Consistent marginals for the spin-½ Kitaev–Heisenberg bond-alternating chain

Each cell n ∈ ℤ has spins aₙ and bₙ of length ½ (ħ = 1), and

H = Σₙ [aₙ·bₙ + 0.5 (aˣₙbˣₙ + bᶻₙaᶻₙ₊₁) − 1.5 bₙ·aₙ₊₁].

Bound the ground-state energy per cell, e, by requiring a cluster's density matrix to look translation invariant.

Gaps and percentages come from the printed, rounded numbers, unless stated otherwise.

On the consecutive sites a₁, b₁, a₂, b₂, a₃ (written a₁…a₃), sharing each term equally among its copies gives

K = (1/2) (a₁·b₁ + a₂·b₂) + (1/4) (aˣ₁bˣ₁ + aˣ₂bˣ₂ + bᶻ₁aᶻ₂ + bᶻ₂aᶻ₃) − (3/4) (b₁·a₂ + b₂·a₃),

whose translates add up to H. The sectors of K begin at −1.0327 for even parity of the number of steps down from all spins up and −1.0327 for odd. So e ≥ −1.0327 (bounds are verified and rounded outwards). Averaged over translations, the true state has the same reduced density matrix (marginal) on a₁b₁a₂ and a₂b₂a₃, and minimizing ⟨K⟩ under that condition raises the bound to −1.0141. To see what matters, each row below requires one more operator to have the same mean on all its copies in the cluster. Each was picked for its gain and simplicity, from up to 13 tried at that step.

operator | copies' means in the previous optimal density matrix | e ≥ | part of the full gain so far | lost if only this row is dropped (from unrounded values)
aₙ·bₙ | −0.70, −0.61 | −1.0160 | 90% | 26%
bₙ·aₙ₊₁ | 0.165, 0.180 | −1.0152 | 94% | 6%
aˣₙbˣₙ | −0.234, −0.230 | −1.0146 | 97% | 3%
aᶻₙaᶻₙ₊₁ | −0.038, −0.030 | −1.01421 | 99% | 2%

The multipliers of these conditions add terms that cancel between translates. Rounded, they give the certificate

K′ = 0.2 a₁·b₁ + 0.8 a₂·b₂ + 0.5 aˣ₂bˣ₂ − 0.9 b₁·a₂ − 0.6 b₂·a₃ + 0.25 bᶻ₁aᶻ₂ + 0.25 bᶻ₂aᶻ₃ − 0.1 aᶻ₁aᶻ₂ + 0.1 aᶻ₂aᶻ₃.

The sectors of K′ begin at −1.01474 for even parity and −1.01474 for odd. So e ≥ −1.0148. The last row's −1.01421 uses the multipliers before rounding, and the full −1.0141 uses all the conditions, in separate certificates.

Matrix-product states of bond dimension χ give e ≤ −0.949 (χ = 2), −0.9956 (χ = 4) and −0.9961 (χ = 8 to 32). The best product state found has −0.7500, so the correlation energy is about 0.2461. The table's three lower bounds impose no condition, equal means for the terms of H, and equal marginals. The gap from the third to −0.9961 is given relative to the correlation energy.

best cluster tried of each length | states | no condition | terms of H | marginals | gap | time
a₁b₁a₂ | 8 | −1.061 | −1.061 | −1.061 | 26% | 0.3 s
a₁…b₂ | 16 | −1.061 | −1.061 | −1.061 | 26% | 0.01 s
a₁…a₃ | 32 | −1.0327 | −1.0144 | −1.0141 | 7.3% | 0.02 s
b₁…a₄ | 64 | −1.021 | −1.013 | −1.012 | 6.5% | 0.02 s
a₁…a₄ | 128 | −1.022 | −1.0023 | −1.0017 | 2.3% | 0.08 s
a₁…b₄ | 256 | −1.024 | −1.0023 | −1.0017 | 2.3% | 0.7 s

Hence −1.0017 ≤ e ≤ −0.9961. The lower bound comes from the marginals on a₁…a₄, by a separate certificate that is not printed. On a₁…b₄, operators outside H close 10% of the gap left at −1.0023.

uncertified mean | optimum on 5 spins | on 8 | trial state
aₙ·bₙ | −0.647 | −0.653 | −0.662
aˣₙbˣₙ | −0.230 | −0.232 | −0.232
bₙ·aₙ₊₁ | 0.170 | 0.159 | 0.151
bᶻₙaᶻₙ₊₁ | 0.007 | 0.010 | 0.016
aᶻₙaᶻₙ₊₁ | −0.035 | −0.031 | −0.033

The optimum has entropy 1.00 bits on a₁…a₃ but 1.26 on a₁b₁a₂, a drop that no translation-invariant state can have. On a₁…b₄ the drop is 0.57 bits.

With coefficient g on O = bᶻₙaᶻₙ₊₁, equal marginals within a₁…a₄ and freshly optimized trial states with χ ≤ 16 give:

g | e ≥ | e ≤ | product state | gap | ⟨O⟩ at the optimum | in the trial state
0.25 | −1.0063 | −1.0019 | −0.7500 | 1.7% | 0.027 | 0.031
0.5 | −1.0017 | −0.9961 | −0.7500 | 2.3% | 0.010 | 0.016
0.75 | −1.0015 | −0.9941 | −0.7500 | 3.0% | −0.008 | 0.0002
1 | −1.0059 | −0.9960 | −0.7500 | 4.0% | −0.027 | −0.016
1.5 | −1.031 | −1.012 | −0.750 | 7.3% | −0.073 | −0.052